Positive kernels for the spin-3/2 chain with Heisenberg couplings (1/3)^(r − 1)

Each site n ∈ ℤ has a spin Sₙ of length 3/2 (ħ = 1), and

H = Σₙ Σᵣ J(r) Sₙ·Sₙ₊ᵣ,

with J(r) = (1/3)^(r − 1) for every r ≥ 1. Bound the ground-state energy per site, e, with no cut-off on the range.

Bounds are rounded outwards (lower ones down, upper ones up), and each term of a lower bound, such as the self-energy, is rounded down. Gaps and percentages come from the printed numbers.

For a block of ℓ adjacent spins with total spin T, let Q(ℓ) = T² ≥ 0. Summed over positions, it holds each pair at distance r < ℓ with weight 2(ℓ − r), and each Sₙ² with weight ℓ. Since J = 1, 1/3, 1/9, 1/27, 1/81, 1/243, … is convex, the numbers a(ℓ) = [J(ℓ − 1) − 2J(ℓ) + J(ℓ + 1)]/2 are positive: a(4) = 2/81, a(5) = 2/243, a(6) = 2/729, a(7) = 2/2187, …. Per site, the sum of a(ℓ)Q(ℓ) over ℓ ≥ 4 is ½G(0) Sₙ² + Σᵣ G(r) Sₙ·Sₙ₊ᵣ, where G equals J for r ≥ 3 and continues inwards along a straight line, G(2) = 5/27, G(1) = 7/27 and G(0) = 1/3. G is called a positive kernel because this operator is nonnegative. Odd blocks have half-integer spin and Q ≥ 3/4, so it is even at least (3/4)[a(5) + a(7) + …] ≥ 0.0069.

Taking that operator out of H leaves J − G = 20/27 at r = 1 and 4/27 at r = 2, and the self-energy −(1/6) Sₙ² = −5/8. Apart from that constant, this is the sum of the translates of

K = (10/27) (S₁·S₂ + S₂·S₃) + (4/27) S₁·S₃,

and so at least K's lowest level per site. The sectors of K begin at −16/9 for total spin ½ (2 multiplets), −17/9 for 3/2 (4), −26/27 ≈ −0.963 for 5/2 (3), 1/3 for 7/2 (2) and 2 for 9/2 (1). So e ≥ −1.8889 − 0.625 + 0.0069 = −2.507.

A matrix-product state of bond dimension 24, with blocks of over 49 spins bounded piecewise by Cauchy–Schwarz, gives e ≤ −2.362. It has ⟨Q(4)⟩ = 2.35, ⟨Q(5)⟩ = 3.20, ⟨Q(6)⟩ = 2.55, ⟨Q(7)⟩ = 3.17 and ⟨Q(12)⟩ = 2.82. Its Σ a(ℓ)[⟨Q(ℓ)⟩ − min Q(ℓ)] over 4 ≤ ℓ ≤ 49 is 0.089, which is 61% of the gap from −2.362 down to −2.507.

Using only blocks with ℓ ≥ 6 gives G(0), …, G(4) ≈ 0.0535, 0.0453, 0.0370, 0.0288, 0.02058, so J − G ≈ 0.9547, 0.2963, 0.0823, 0.0165. Sharing each remaining term unevenly among its copies on five spins gives

K = 0.2 S₁·S₂ + 0.27735 S₂·S₃ + 0.27735 S₃·S₄ + 0.2 S₄·S₅ + 0.1 S₁·S₃ + 0.0963 S₂·S₄ + 0.1 S₃·S₅ + 0.04115 S₁·S₄ + 0.04115 S₂·S₅ + 0.0165 S₁·S₅.

The lowest sectors of K begin at −2.259 for total spin ½, −2.31101 for 3/2, −1.944 for 5/2 and −1.444 for 7/2. So e ≥ −2.3111 − 0.1004 (self-energy) + 0.0007 (odd blocks) − 0.0003 (rounding of the couplings) = −2.4111.

Below, couplings that fit in a cluster are bounded by minimizing over density matrices with equal left and right marginals. The longer ones are each set to their least value, −3.75 J(r), or absorbed in a kernel that equals J at those distances. It is the straight line, or an optimized one that may hold any squares of weighted sums of 25 adjacent spins and reweight the odd blocks. A gap is the distance to −2.362 as a fraction of |e| ≈ 2.362.

spins | ΣJ beyond the cluster | bond by bond | gap | straight line | gap | optimized | gap | its time
3 | 0.17 | −3.12501 | 32% | −2.507 | 6.1% | −2.47501 | 4.8% | 0.09 s
4 | 0.056 | −2.792 | 18% | −2.507 | 6.1% | −2.47501 | 4.8% | 0.1 s
5 | 0.019 | −2.452 | 3.8% | −2.409 | 2.0% | −2.406 | 1.9% | 0.2 s
6 | 0.0062 | −2.441 | 3.3% | −2.409 | 2.0% | −2.406 | 1.9% | 6 s

Altogether −2.406 ≤ e ≤ −2.362. The lower bound comes from the table's optimized entry for five spins, by a separate certificate that is not printed. On six spins the optimized kernel leaves a gap of 0.044, 1.8 times smaller than the 0.079 from bounding far bonds one by one. The kernels there, and the uncertified means of Sₙ·Sₙ₊ᵣ, are:

r | J | straight-line G | optimized G | mean with the optimized G | in the trial state
0 | – | 0.0206 | 0.0422 | – | –
1 | 1.0 | 0.0178 | 0.0393 | −2.878 | −2.800
2 | 0.33 | 0.0151 | 0.0328 | 1.847 | 1.627
3 | 0.11 | 0.0123 | 0.0251 | −1.688 | −1.181
4 | 0.037 | 0.0096 | 0.0172 | 1.847 | 0.903
5 | 0.012 | 0.0069 | 0.0098 | −2.878 | −0.748